A lower bound on the ⁵S° energy of Ba⁵⁰⁺, starting from three moments of the distance between electrons

In Ba⁵⁰⁺, N = 6 electrons move around a fixed nucleus of charge Z = 56. In atomic units their nonrelativistic Hamiltonian is H = Σ h_i + Σ 1/r_ij, with h = −½∇² − Z/r and the second sum over the 15 pairs. We bound E, the lowest energy with total spin S = 2, orbital angular momentum L = 0 and odd parity, in the continuum and not just in a basis set. H conserves those and the z components of S and L, so we fix them all. States and levels of H always mean those of this sector. Working is shown rounded, but the final bounds have been verified in interval arithmetic from the exact integrals. Bounds on E are rounded outwards, and the windows between them come from the printed numbers. Some other working uses unrounded values, so its last digits may not match, and a number printed as zero may only be small.

Shells and pairs
The levels of h are −Z²/2n², which is −1568 for the K shell (1s) and −392 for the L shell (2s and 2p). Call everything orthogonal to them external, or X. There h ≥ −Z²/18 = −174.2. The lowest occupation of the shells is K²L⁴, with a one-electron energy of −(3/2)Z² = −4704. Its only ⁵S° term comes from the configuration 1s² 2s 2p³.

The mean of any function of r₁₂ in a pair state is a combination of the direct and exchange radial integrals F^k and G^k of its k-th Legendre component. For Z = 1 these are:
integral | r₁₂ | 1/r₁₂ | 1/r₁₂²
F⁰(1s,1s) | 35/16 | 5/8 | 2/3
F⁰(1s,2s) | 1007/162 | 17/81 | 0.09007
G⁰(1s,2s) | −896/19683 | 16/729 | 512/10935
F⁰(1s,2p) | 2549/486 | 59/243 | 0.08833
G¹(1s,2p) | −896/2187 | 112/2187 | 256/3645
F⁰(2s,2s) | 2167/256 | 77/512 | 4/105
F⁰(2s,2p) | 2001/256 | 83/512 | 17/420
G¹(2s,2p) | −837/256 | 45/512 | 3/56
F⁰(2p,2p) | 1815/256 | 93/512 | 11/210
F²(2p,2p) | −165/256 | 45/512 | 2/21

They scale as 1/Z, Z and Z². Here are the pair states at Z = 56, with the mean number of pairs that the ⁵S° term has in each.
pair | number | integrals | ⟨r₁₂⟩ | ⟨1/r₁₂⟩ | ⟨1/r₁₂²⟩
1s² ¹S | 1 | F⁰ | 0.03906 | 35.00 | 2091
1s2s ¹S | 1/2 | F⁰ + G⁰ | 0.1102 | 12.98 | 429.3
1s2s ³S | 3/2 | F⁰ − G⁰ | 0.1118 | 10.52 | 135.6
1s2p ¹P° | 3/2 | F⁰ + (1/3)G¹ | 0.09122 | 14.55 | 350.4
1s2p ³P° | 9/2 | F⁰ − (1/3)G¹ | 0.09610 | 12.64 | 203.6
2s² ¹S | 0 | F⁰ | 0.1512 | 8.422 | 119.5
2s2p ¹P° | 0 | F⁰ + (1/3)G¹ | 0.1201 | 10.72 | 182.9
2s2p ³P° | 3 | F⁰ − (1/3)G¹ | 0.1590 | 7.438 | 70.93
2p² ¹S | 0 | F⁰ + (2/5)F² | 0.1220 | 12.14 | 283.7
2p² ³P | 3 | F⁰ − (1/5)F² | 0.1289 | 9.188 | 104.5
2p² ¹D | 0 | F⁰ + (1/25)F² | 0.1261 | 10.37 | 176.2
The pairs 2s² ¹S and 2p² ¹S have the same symmetry. The element between them, −G¹(2s,2p)/√3, is 0.03371 for r₁₂ and −2.842 for 1/r₁₂.

The upper bound
Summed over the pairs, the repulsion is 35.00 + (1/2)·12.98 + (3/2)·10.52 + (3/2)·14.55 + (9/2)·12.64 + 3·7.438 + 3·9.188 = 185.9, so the hydrogenic state has the energy −4518.1. With Z − q in place of Z in its orbitals, it has −(3/2)(Z² − q²) + 3.319(Z − q). That is least at q = 1.11, and gives E ≤ −4519.9. Hydrogenic orbitals with the separate charges 55.6 for 1s, 54.5 for 2s and 53.4 for 2p, made orthogonal in order of n, give E ≤ −4521.3.

A first lower bound
Bazley's inequality says that 1/r₁₂ ≥ Π(Π r₁₂ Π)⁻¹Π for any projector Π on pair states. For each pair we may choose Π according to where the other electrons are, since that commutes with everything that acts on the pair. Take Π to project on the KK, KL or LL pair states, whichever makes the number of K electrons 2. The resulting Hamiltonian conserves the occupation of the shells. With two K electrons, each pair within the K and L shells keeps a repulsion of 1/⟨r₁₂⟩. The exception is 2s² ¹S with 2p² ¹S, whose 2 × 2 matrix has to be inverted. That gives them 7.050 and 8.735, with −1.948 between them. All other pairs keep nothing.

In K²L⁴ the repulsion kept is 25.60 + (1/2)·9.075 + (3/2)·8.943 + (3/2)·10.96 + (9/2)·10.41 + 3·6.288 + 3·7.758 = 149.0, which gives an energy of −4555.0. In K²L³X, the K and L electrons must have spin 3/2. Of such terms, 1s² 2s 2p² ⁴P keeps the least repulsion, 25.60 + (1/2)·9.075 + (3/2)·8.943 + 10.96 + 3·10.41 + 2·6.288 + 7.758 = 106.1. In the same way, each other occupation that occurs in the sector has a floor under its energy.
occupation | one-electron energy ≥ | lowest term | repulsion kept | floor
K²L³X | −4486.2 | 1s² 2s 2p² ⁴P | 106.1 | −4380.2
K²L²X² | −4268.4 | 1s² 2s 2p ³P° | 70.9 | −4197.5
KL⁵ | −3528.0 | – | 0 | −3528.0
KL⁴X | −3310.2 | – | 0 | −3310.2
KL³X² | −3092.4 | – | 0 | −3092.4
L⁵X | −2134.2 | – | 0 | −2134.2
L⁴X² | −1916.4 | – | 0 | −1916.4
Of the remaining occupations that symmetry doesn't rule out, K²LX³ has the lowest floor, −4007.1.
Every floor is higher, so E ≥ −4555.1.

Spending the spare energy
The other occupations have energy to spare, and we can trade it for more repulsion in the lowest one. Write V = 1/r₁₂, W = Π(Π r₁₂ Π)⁻¹Π and Q = 1 − Π. Bazley's inequality loses Δ = ΠVΠ − W. For any operator Y, expanding (1 − r₁₂Y)†V(1 − r₁₂Y) ≥ 0 gives V ≥ Y + Y† − Y†r₁₂Y. With Y = (1 − τ)W + τVΠ, that is V ≥ ΠVΠ − (1 − τ)²Δ + τ(QVΠ + ΠVQ). The last term takes the pair out of Π, and we remove it by completing a square with any κ > 0:
V ≥ ΠVΠ − (1 − τ)²Δ − τ²σ²/κ − κQ, where σ² = ΠV²Π − (ΠVΠ)².
The best τ is Δκ/(Δκ + σ²), which recovers τΔ. In return, a pair that is outside Π now attracts with strength κ. We use this only where the other electrons' shells are those of K²L⁴ less a pair in Π, with its own κ and τ for KK, KL and LL pairs, and keep Bazley's inequality elsewhere.

For example, 1s2p ³P° has Δ = 12.64 − 1/0.09610 = 2.23 and σ² = 203.6 − 12.64² = 43.8. For small κ a class of pairs recovers about κΔ²/σ². Q can be divided as well. Let a pair with both electrons external pay κ′ in place of κ. If σ′² is the share of σ² that comes from such states, then σ²/κ becomes (σ² − σ′²)/κ + σ′²/κ′. Finding σ′² takes further exact integrals, beyond the three moments. Summed over the pairs:
pairs | Δ | σ² | σ′² | Δ²/σ²
KK | 9.40 | 866 | 601 | 0.10
KL | 19.8 | 573 | 212 | 0.68
LL | 7.74 | 107 | 48.9 | 0.56

Each other occupation pays for every pair whose removal leaves the same shells as removing a pair from K²L⁴. Its spare energy, the height of its floor above −4555.0, has to cover both that payment and the gain in the bound.
occupation | spare energy | payment
K²L³X | 174.9 | 2κ_KL + 3κ_LL
K²L²X² | 357.5 | κ′_LL
KL⁵ | 1027 | 5κ_KK + 10κ_KL
KL⁴X | 1245 | κ_KK + 4κ_KL
KL³X² | 1463 | κ′_KL
L⁵X | 2421 | 5κ_KK
L⁴X² | 2639 | κ′_KK

The occupation with the least to spare for each payment is K²L³X. A unit of its spare energy buys at first 0.68/2 = 0.34 from KL pairs or 0.56/3 = 0.19 from LL pairs, if κ′ = κ. It pays nothing for KK pairs, so only the other occupations limit κ_KK. We optimize the prices in several forms, to two digits, and note which occupation has the least left over.
form | κ_KK | κ_KL | κ_LL | κ′_KK | κ′_KL | κ′_LL | least left over | gain
all equal | 31 | 31 | 31 | 31 | 31 | 31 | K²L³X | 17.9
only KK pairs | 200 | 0 | 0 | 200 | 0 | 0 | KL⁵ | 6.4
only KK and KL pairs | 71 | 65 | 0 | 71 | 65 | 0 | KL⁵ | 17.8
only KK and LL pairs | 200 | 0 | 54 | 200 | 0 | 54 | K²L³X | 12.6
κ′ = κ in each class | 110 | 45 | 21 | 110 | 45 | 21 | K²L³X | 21.8
all free | 100 | 47 | 18 | 2600 | 1400 | 330 | K²L³X | 26.7

The proof
KK pairs: σ²/κ is 265/100 + 601/2600 = 2.88, so take τ = 0.77 ≈ 9.40/(9.40 + 2.88). The loss is 0.23²·9.40 + 0.77²·2.88 = 2.20.
KL pairs: σ²/κ is 360/47 + 212/1400 = 7.82, so take τ = 0.72 ≈ 19.8/(19.8 + 7.82). The loss is 0.28²·19.8 + 0.72²·7.82 = 5.60.
LL pairs: σ²/κ is 58.3/18 + 48.9/330 = 3.39, so take τ = 0.70 ≈ 7.74/(7.74 + 3.39). The loss is 0.30²·7.74 + 0.70²·3.39 = 2.36.
So K²L⁴ keeps a repulsion of 185.9 − 10.2 = 175.7, for an energy of −4528.3. After paying, the lowest other floors are −4380.2 − 2·47 − 3·18 = −4528.2 for K²L³X, −4197.5 − 330 = −4527.5 for K²L²X² and −1916.4 − 2600 = −4516.4 for L⁴X².

Result
−4528.3 ≤ E ≤ −4521.3. The window of 7.0 is 3.8% of the hydrogenic state's repulsion, where Bazley's inequality alone left 33.8.